Moment hierarchy for the spin-1/2 Heisenberg model on a five-coordinated trigonal net, J = (0.6, 0.4, 1)

Spins 1/2 sit on an infinite five-coordinated trigonal net. Its 3D cell has six sites (A1 to A6), and A5(−1,0,0) is A5 shifted by (−1,0,0) cells. Each cell's 15 bonds form three symmetry classes:
class 1, J₁ = 0.6: A1–A5(−1,0,0), A2–A4(0,0,−1), A3–A6(−1,1,1) (making dimers)
class 2, J₂ = 0.4: A1–A3, A1–A4, A2–A5, A2–A6, A3–A4, A5–A6 (making triangles)
class 3, J₃ = 1: A1–A2, A1–A6(−1,1,0), A2–A3(0,−1,−1), A3–A5(−1,1,0), A4–A5, A4–A6(0,1,1) (making hexagons)
H = Σ J Sᵢ·Sⱼ counts each bond once, with ħ = 1. Bound the ground-state energy per site, e.

Bounds and proved ranges are rounded outwards (lower ends down, upper ends up), and a tiny safety margin can shift even round values. Gaps and percentages come from the printed numbers.

Let c₁, c₂, c₃ be the means of ⟨S·S⟩ over each class. Then e = 0.3 c₁ + 0.4 c₂ + c₃. Squares give a first bound. Their four-spin terms cancel by S×S = iS, and an unbonded pair is given its extreme S·S.
Let S be A1's spin, and L₁ the spin of A5(−1,0,0), L₂ the sum over A3, A4 and L₃ the sum over A2, A6(−1,1,0). For U = −2.4 S − 0.3 L₁ − 0.2 L₂ − 0.5 L₃ + iS×(0.5 L₁ + 0.3 L₂ + L₃) and V = 1.2 + S·(0.5 L₁ + 0.3 L₂ + L₃),
  0 ≤ U†·U + V² = 5.76 + 4.49 S·L₁ + 2.91 S·L₂ + 7.6 S·L₃ + 0.2775 L₁² + 0.345 L₁·L₂ + 1.05 L₁·L₃ + 0.1075 L₂² + 0.65 L₂·L₃ + L₃².
On average S·L₁ = c₁, S·L₂ = 2c₂, S·L₃ = 2c₃, L₁² = 0.75, L₁·L₂ ≤ 0.5, L₁·L₃ ≤ 0.5, L₂² = 1.5 + 2c₂, L₂·L₃ ≤ 1 and L₃² ≤ 2, so 4.49 c₁ + 6.035 c₂ + 15.2 c₃ ≥ −9.476875.
Multiplying by 5/76 gives e ≥ −0.62348 + R, with the remainder R = 0.00461 c₁ + 0.00297 c₂ (rounded away from zero). Since c₁ ≥ −3/4 and c₂ ≥ −3/4, R ≥ −0.00569. So e ≥ −0.6292.

Any state bounds e from above. These repeat a unit along the given cell vectors, perhaps with commuting or disjoint gates on top, so that interval arithmetic can evaluate them on the infinite lattice.
optimized unit | repeated by | e ≤
18 unentangled spins | (1,0,0) (1,−1,1) (0,1,2) | −0.3165
18 spins with 45 commuting gates exp(−iθSᶻSᶻ), one a bond, in local axes | (1,0,0) (1,−1,1) (0,1,2) | −0.4500
two 12-site clusters | (1,0,0) (1,−1,1) (0,2,2) | −0.4700
two 12-site clusters joined by six 4-site gates | (1,0,0) (1,−1,1) (0,2,2) | −0.4744

The matrix ⟨P†Q⟩ over any list of operators is positive semidefinite in every state. A ground state averaged over symmetries keeps its energy, so entries can be equated under translations and 12 point operations, and many vanish or coincide by spin symmetries and time reversal. Optimizing over the remaining entries, or moments, is a semidefinite program, whose dual certificate is verified in interval arithmetic. The list is centred on A1, with 1 included, and reach is the sum of an operator's sites' distances from the centre, in bonds. For example, with A1, A5(−1,0,0), A3 as sites 0 to 2, the matrix's real part, summed over components, includes
P \ Q | S₀ | S₁ | S₂ | iS₀×S₁ | iS₀×S₂
S₀ | 3/4 | c₁ | c₂ | −c₁ | −c₂
S₁ | c₁ | 3/4 | ⟨S₁·S₂⟩ | c₁ | 0
S₂ | c₂ | ⟨S₁·S₂⟩ | 3/4 | 0 | c₂
iS₀×S₁ | −c₁ | c₁ | 0 | 3/8 − (1/2)c₁ | (1/2)⟨S₁·S₂⟩
iS₀×S₂ | −c₂ | 0 | c₂ | (1/2)⟨S₁·S₂⟩ | 3/8 − (1/2)c₂

rung | operators added (how many) | moments | e ≥ | relative gap to −0.4744 | uncertified c₁, c₂, c₃ | seconds
1 | Sᵢ to reach 1 (6) | 8 | −1.1251 | 137% | −0.75, −0.38, −0.75 | <0.1
2 | Sᵢ to reach 3 (58) | 118 | −0.9512 | 101% | −0.33, −0.31, −0.73 | <0.1
3 | Sᵢ·Sⱼ on bonds to reach 4 (33) | 228 | −0.6937 | 46% | −0.21, −0.19, −0.55 | 0.1
4 | Sᵢ×Sⱼ on bonds to reach 4 (33) | 441 | −0.5405 | 14% | −0.18, −0.12, −0.44 | 0.2
5 | rank-2 SᵢSⱼ on bonds to reach 4 (33) | 441 | −0.5405 | 14% | −0.18, −0.12, −0.44 | 0.2
6 | products of spins two steps apart to reach 2 (75) | 1095 | −0.5347 | 13% | −0.18, −0.12, −0.43 | 1
7 | three-spin products to reach 2 (40) | 1376 | −0.5324 | 12% | −0.18, −0.12, −0.43 | 2
8 | Sᵢ·Sⱼ on bonds to reach 6 (101); Sᵢ×Sⱼ on bonds to reach 5 (77); rank-2 SᵢSⱼ on bonds to reach 5 (77); three-spin products to reach 4 (144) | 4359 | −0.5229 | 10% | −0.17, −0.12, −0.42 | 35
Rank 2 is the symmetric traceless part of the tensor product, and pairs two steps apart get all three products. Three-spin products live on connected triples, as Sᵢ(Sⱼ·Sₖ) and Sᵢ·(Sⱼ×Sₖ). The levels of a two-arm star require 2c₃ ≥ −1, but rungs 1, 2 and 3 have −1.50, −1.46 and −1.10. Rung 4 has −0.88.

Starting from rung 7's −0.5324, each group of operators is either dropped or extended by one shell, and the extensions' gains were used to choose rung 8:
operators | e ≥ if dropped | next reach (how many) | moments | e ≥ if extended
Sᵢ | −0.5516 | 4 (118) | 2362 | −0.5305
Sᵢ·Sⱼ on bonds | −0.5327 | 5 (77) | 1864 | −0.5305
Sᵢ×Sⱼ on bonds | −0.5471 | 5 (77) | 2351 | −0.5260
rank-2 SᵢSⱼ on bonds | −0.5324 | 5 (77) | 2839 | −0.5324
products of spins two steps apart | −0.5397 | 3 (129) | 1940 | −0.5310
three-spin products | −0.5347 | 3 (112) | 1822 | −0.5263
Dropping Sᵢ costs most, 0.0192 or 33% of that rung's gap. Of the extensions that were run, that of Sᵢ×Sⱼ on bonds gains most, 0.0064 or 11% of that rung's gap. Adding Sᵢ·Sⱼ on bonds gained 0.2575 at first, but only 0.0003 of that is lost by dropping them now.

Rung 8 raises the −0.6292 worked out above to −0.5229, with a separate certificate that isn't printed. So −0.5229 ≤ e ≤ −0.4744, which is 0.1579 to 0.2064 below the unentangled state's −0.3165. Diagonalizing 18 sites with periods (1,0,0) (1,−1,1) (0,1,2) gives an uncertified −0.5156. Minimizing and maximizing a mean under rung 7 and e ≤ −0.4744 bounds it too.
symmetry-averaged mean | rung 8, uncertified | best trial state | proved range
c₁ | −0.167 | −0.076 | −0.481 to 0.081
c₂ | −0.119 | −0.027 | −0.235 to 0.091
c₃ | −0.425 | −0.441 | −0.468 to −0.277
S·S on A1–A5 (2 steps) | 0.094 | not run | −0.125 to 0.201
S·S on A1–A2(−1,0,0) (2 steps) | −0.019 | not run | −0.173 to 0.126
S·S on A1–A5(−1,0,−1) (3 steps) | −0.188 | not run | −0.411 to 0.192
S·S on A1–A1(1,0,0) (3 steps) | 0.0001 | not run | not run
S·S on A1–A5(0,1,0) (4 steps) | 0.065 | not run | not run

At other values of the spin S, rung 7 and a state with commuting gates, its repeating unit and angles chosen afresh for each row, give these bounds, beside the rung's uncertified means, all divided by S²:
S | e/S² ≥ | e/S² ≤ | relative gap | c₁ | c₂ | c₃ | S·S on A1–A5
1 | −1.6856 | −1.5107 | 12% | −0.61 | −0.46 | −1.32 | 0.40
3/2 | −1.5414 | −1.4250 | 8.2% | −0.56 | −0.45 | −1.20 | 0.40
2 | −1.4708 | −1.3837 | 6.3% | −0.53 | −0.44 | −1.14 | 0.41
5/2 | −1.4290 | −1.3595 | 5.1% | −0.51 | −0.43 | −1.10 | 0.41
3 | −1.4014 | −1.3435 | 4.3% | −0.50 | −0.43 | −1.08 | 0.41